The 2pσ level of an electron and the charges 5 and −2 at R = 3 bohr

An electron in ℝ³ has H = −½Δ − 5/r_A + 2/r_B in atomic units, with A and B fixed 3 apart. In ξ = (r_A+r_B)/3 and η = (r_B−r_A)/3, 2pσ has axial angular momentum m = 0, no node in ξ and one node in η. We enclose the 2pσ eigenvalue E.

Bounds are rounded outwards (lower ones down, upper ones up). Gaps and percentages come from the printed numbers, unless stated otherwise.

At R = 0 the level is the 2p state of charge 3, at −9/8. At large R, 2pσ becomes A's n = 2 parabolic state with n₁ = 0, n₂ = 1, at −25/8. The multipole series −25/8 + 2/R + 6/(5R²) + 12/(25R³) estimates −2.307, without proof.

With E = −(2/9)p², 2r_Ar_B(H−E) splits into
X = −∂(ξ²−1)∂ + p²(ξ²−1) − 9ξ on ξ > 1 and Y = −∂(1−η²)∂ + p²(1−η²) − 21η on |η| < 1.
Let α be X's lowest eigenvalue, and β Y's second. Both grow with p, and they cancel at the p of 2pσ. So any p and λ with α ≥ λ ≥ −β prove E ≥ −(2/9)p², and the reverse inequalities prove the reverse.

For a lower bound take p = 3.25 and λ = −2.95, and put ν = 9/2p = 18/13 and x = 6.5(ξ−1). Expand in Laguerre functions, f = e^(−x/2) Σ cₖLₖ(x). X is the diagonal 13(k+1/2) − ν(ν−1) − 9, plus D†D with D = x d/dx + x/2 − 5/13. D†D is a sum of squares that link neighbouring k. Dropping the squares that reach k ≥ 2 can only lower X + 2.95. It leaves a diagonal tail ≥ 25.9 and this form, exact in the proof and rounded here:
−0.08254c₀² + 12.92c₁² + (0.3846c₀ + c₁)².
Gaussian elimination, here and below on the exact form, gives the pivots 0.0654 (c₀), 11.7 (c₁). Each negative one counts an eigenvalue under λ, and with no negative pivot, α ≥ −2.95.

On series Σ (2l+1)uₗPₗ(η) of Legendre polynomials, Y − 2.95 has the form Σ [(2l+1)(l²+l−23.95)uₗ² + 21(l+1)(uₗ−uₗ₊₁)² + 10.5625(l+1)(l+2)(uₗ−uₗ₊₂)²/(2l+3)]. Dropping the squares that reach l ≥ 9 leaves a tail ≥ 66.05 and this symmetric 9×9 band matrix:
l | diagonal | to l+1 | to l+2 | pivot
0 | 4.092 | −21 | −7.042 | 4.09
1 | 9.825 | −42 | −12.68 | −98.0
2 | 40.40 | −63 | −18.11 | 90.6
3 | 99.50 | −84 | −23.47 | 70.3
4 | 200.4 | −105 | −28.81 | 69.5
5 | 355.1 | −126 | −34.13 | 78.8
6 | 575.9 | −147 | −39.43 | 140
7 | 829.9 | −168 | – | 451
8 | 1024 | – | – | 894
With one negative pivot, β ≥ 2.95 and E ≥ −(2/9)(3.25)² ≥ −2.348.

For an upper bound keep every square, but set the coefficients with k ≥ 2 or l ≥ 9 to zero, which can only raise α and β. At p = 3.22, λ = −2.9 and ν = 225/161, X + 2.9 gives
−0.2155c₀² + 12.66c₁² + (0.3975c₀ + c₁)² + (−0.6025c₁)²,
which is about −0.057 at (c₀, c₁) = (1, 0), so α < −2.9. Y − 2.9 gives Σ [(2l+1)(l²+l−23.9)uₗ² + 21(l+1)(uₗ−uₗ₊₁)² + 10.3684(l+1)(l+2)(uₗ−uₗ₊₂)²/(2l+3)]:
l | diagonal | to l+1 | to l+2 | pivot
0 | 4.012 | −21 | −6.912 | 4.01
1 | 9.742 | −42 | −12.44 | −100
2 | 40.19 | −63 | −17.77 | 89.3
3 | 99.18 | −84 | −23.04 | 68.9
4 | 200.0 | −105 | −28.28 | 66.6
5 | 354.6 | −126 | −33.50 | 66.5
6 | 575.3 | −147 | −38.71 | 53.6
7 | 873.9 | −168 | – | −215
8 | 1263 | – | – | 1775
With 2 negative pivots, β < 2.9 and E < −2.304.

Keeping N Laguerre and L Legendre terms, and tuning p, gives these bounds on E. The spreads are the distances between the two bounds on α, and on β, at the true p.
N | L | α spread | β spread | lower | upper | gap/(−E) | time
0 | 0 | – | – | −42.9 | none | – | 6 ms
2 | 3 | 0.0003 | 21 | −17.1 | −0.8 | 702% | 9 ms
2 | 5 | 0.0003 | 4 | −3.25 | −2.06 | 51% | 7 ms
2 | 7 | 0.0003 | 0.3 | −2.389 | −2.314 | 3.2% | 6 ms
2 | 9 | 0.0003 | 0.003 | −2.32352 | −2.32275 | 0.033% | 8 ms
2 | 11 | 0.0003 | 9×10⁻⁶ | −2.322877 | −2.322805 | 0.0031% | 7 ms
3 | 11 | 3×10⁻⁶ | 9×10⁻⁶ | −2.3228167 | −2.3228138 | 0.00012% | 8 ms
4 | 13 | 7×10⁻⁸ | 1×10⁻⁸ | −2.322814069 | −2.322814050 | 8.2×10⁻⁷% | 8 ms
The first row, with no squares, solves 2p + 4.5/p − 20.25/p² = 28. With long cuts but one whole group of squares omitted, the bound is −13.1 without 21(1−η) (464% too low), −7.91 without p²(1−η²) (241% too low) and −2.356 without D†D (1.4% too low). The estimate −2.307 was 0.68% too high.

Uncertified, the eigenfunctions of X and Y for 2pσ have ⟨ξ⟩ = 1.163, ⟨ξ²⟩ = 1.380, ⟨η⟩ = 0.612 and ⟨η²⟩ = 0.447. So ⟨1/r_A⟩ = (2/3)(1.163 + 0.612)/(1.380 − 0.447) = 1.27, ⟨1/r_B⟩ = (2/3)(1.163 − 0.612)/(1.380 − 0.447) = 0.394. Their unrounded values give ⟨−½Δ⟩ = 3.23 and, by the virial theorem, dE/dR = −0.30.

Changing the number of ξ nodes from 0, cuts that reach a gap of 0.01% before rounding give:
level | ξ, η nodes | p | N | L | E
2pσ | 0, 1 | 3.2 | 2 | 10 | [−2.3230, −2.3228]
3pσ | 1, 1 | 1.9 | 4 | 9 | [−0.83760, −0.83757]
4pσ | 2, 1 | 1.4 | 5 | 9 | [−0.41460, −0.41458]
5pσ | 3, 1 | 1.1 | 6 | 8 | [−0.24509, −0.24506]
6pσ | 4, 1 | 0.85 | 10 | 8 | [−0.16140, −0.16139]
Written as −9/(2(n−δ)²), their midpoints have the quantum defects δ ≈ 0.608, 0.682, 0.705, 0.715 and 0.720.